Finite-size gap criteria for a 4-state chain with a matrix-product ground state

On an infinite chain with the states |0⟩, |1⟩, |2⟩, |3⟩, Ω has amplitudes ⋯A(s₁)A(s₂)⋯, where
A(0) = [[0,0], [1,1]]
A(1) = [[1,0], [0,0]]
A(2) = [[0,2], [0,0]]
A(3) = [[0,0], [2,1]]
In H = Σhᵢ, each h projects 2 adjacent sites on the kernel of their density matrix in Ω. Bound the bulk gap Δ.

All bounds are rounded outwards (lower ones down, upper ones up). The percentage width comes from the printed bounds, as does the percentage after “at least”, which is rounded down.

The entries of A(s₁)A(s₂) give the 2-site states that occur in Ω:
(1,1): |11⟩ + 2|20⟩ + 4|23⟩
(1,2): 2|12⟩ + 2|20⟩ + 2|23⟩
(2,1): |00⟩ + |01⟩ + 2|03⟩ + |30⟩ + 2|31⟩ + 2|33⟩
(2,2): |00⟩ + 2|02⟩ + |03⟩ + |30⟩ + 4|32⟩ + |33⟩
They span 4 of 16 dimensions. Products of length 1 span all 2×2 matrices and 2 sites have exactly 4 zero-energy states. So on any longer stretch those differ only by their end indices, and Ω is the infinite chain's only one. The range of h is the orthogonal complement, spanned by these orthogonal vectors (squared norms in brackets):
φ₁ = |10⟩ (1); φ₂ = |13⟩ (1); φ₃ = |21⟩ (1); φ₄ = |22⟩ (1)
φ₅ = |00⟩ − |30⟩ (2); φ₆ = |03⟩ − |33⟩ (2); φ₇ = |00⟩ − |02⟩ + |30⟩ − |31⟩ (4); φ₈ = 2|01⟩ − |02⟩ − |03⟩ + |31⟩ + |32⟩ − |33⟩ (9); φ₉ = |00⟩ − 2|01⟩ − |03⟩ + |30⟩ + 2|31⟩ − |33⟩ (12); φ₁₀ = 3|00⟩ + 4|01⟩ + 7|02⟩ − 2|03⟩ + 3|30⟩ − |31⟩ − 4|32⟩ − 2|33⟩ (108)
φ₁₁ = 2|11⟩ + |12⟩ − |20⟩ (6); φ₁₂ = 2|11⟩ − |12⟩ + 3|20⟩ − 2|23⟩ (18)

H² is H plus anticommutators, and only those of overlapping terms can be negative. Projectors obey {h₁,h₂} ≥ −c(h₁ + h₂), where c² is the largest eigenvalue x < 1 of h₁h₂. Its distinct blocks with such an x above 0:
On the 32 states connected to |000⟩ h₁ and h₂ have ranks 24 and 24; (x − 1)¹⁸(972x² − 670x + 75) = 0; x = 0.549
On the 16 states connected to |110⟩ h₁ and h₂ have ranks 8 and 12; (x − 1)⁶(81x² − 67x + 9) = 0; x = 0.658
So c ≤ 0.812: H² ≥ (1 − 2c)H has coefficient −0.624 and fails.

Finite-size criteria. Let εₘ be the least nonzero level of m consecutive terms. Here ε₄ ≥ 0.1158, so for weights wⱼ the translates of (Σwⱼhⱼ)² sum to at least ε₄(Σwⱼ)²H/4, by Cauchy–Schwarz. That sum counts the products of terms n apart with weight qₙ = Σwⱼwⱼ₊ₙ. Compared with q₁H², it lacks only products of commuting terms, which are ≥ 0, and h² = h bounds its excess.
Knabe's flat weights: w = (1, 1, 1, 1), q = (4, 3, 2, 1), so 3H² + H ≥ (4²/4)·0.1158H, which is empty unless ε₄ > 1/4.
Gosset and Mozgunov's j(m + 1 − j): w = (2, 3, 3, 2), q = (26, 21, 12, 4), so 21H² + 5H ≥ (10²/4)·0.1158H, which is empty unless ε₄ > 1/5.

The transfer map E(X) = ΣA(s)XA(s)ᵀ is [[1,0,0,4], [0,0,0,0], [0,0,0,0], [5,3,3,2]] on X₁₁,X₁₂,X₂₁,X₂₂. From (x + 3)x²(x − 6) = 0 its top eigenvalue is λ = 6, with left eigenvector L = [[2,1], [1,2]] and right R = diag(4, 5). The next in modulus is −3, so the correlation length is 1.44.

Upper bound. Superpose, with phases zˣ = e^(ikx), the states in which site x has B in place of A, where B(0) = e₂₁, B(1) = e₁₂, B(2) = −4e₁₂, B(3) = 2e₂₁ + e₂₂ in matrix units eᵢⱼ. A term of H feels only the copies with B under it, and each φ with N ≠ 0 contributes:
φ | N = ⟨φ|BA + zAB⟩ | tr(N†LNR)/‖φ‖²
φ₁ | e₁₁ + e₁₂ | 18
φ₂ | 2e₁₁ + e₁₂ | 42
φ₅ | −e₂₁ − e₂₂ | 9
φ₆ | −2e₂₁ − e₂₂ | 21
φ₇ | (−1+2z)e₂₁ + (−1+2z)e₂₂ | 45/2 − 18 cos k
φ₈ | (2−4z)e₂₁ + (1−2z)e₂₂ | 70/3 − (56/3) cos k
φ₉ | (1−2z)e₂₁ | 10/3 − (8/3) cos k
φ₁₀ | (1−2z)e₂₁ + (−1+2z)e₂₂ | 5/6 − (2/3) cos k
φ₁₁ | (4−2z)e₁₁ + (4−2z)e₁₂ | 60 − 48 cos k
φ₁₂ | (4−2z)e₁₁ + (−4+2z)e₁₂ | 20 − 16 cos k
The sum 220 − 104 cos k, over λ²tr(LR) = 648, is the energy per site: 1/2 at k = π. Less their component −5/18 along Ω, copies 0,1,2,3 sites apart overlap by 635/324, −100/81, 50/81, −25/81, and the Fourier sum of all overlaps is the squared norm per site, 745/108. So Δ ≤ 54/745. The single mode Σₓe^(ikx)(Oₓ − ⟨O⟩)Ω with O = |2⟩⟨2| and k = π gives 97/855. Optimizing B on 1, 2, 3, 4 sites (12, 48, 192, 768 parameters, 5 s) gives Δ ≤ 0.0688, 0.0662, 0.0660, 0.0660 at k = π.

The lower bounds from each length follow, but no length makes a finite-size criterion positive. A semidefinite program also finds a γ for which H² − γH splits into positive m-term pieces and positive distant products, so Δ ≥ γ.
m | largest matrix | εₘ ≥ | unknowns in the program | γ | seconds
2 | 32 | 0.1885 | 28 | 0.0118 | 0.07
3 | 128 | 0.1361 | 620 | 0.0623 | 0.9
4 | 512 | 0.1158 | – | not run | 0.3

So 0.0623 ≤ Δ ≤ 0.0660, a width of 5.6% of the upper bound. The level ε₄ exceeds Δ by at least 75%.

Multiplying A(2) by t and rebuilding h gives these brackets, from γ on 3 terms and B on 3 sites:
t | correlation length | Δ
1/3 | 0.267 | 0.402 to 0.403
1/2 | 0.638 | 0.238 to 0.239
1 | 1.44 | 0.0623 to 0.0660
2 | 2.96 | 0.0119 to 0.0151
3 | 4.46 | 0.00444 to 0.00634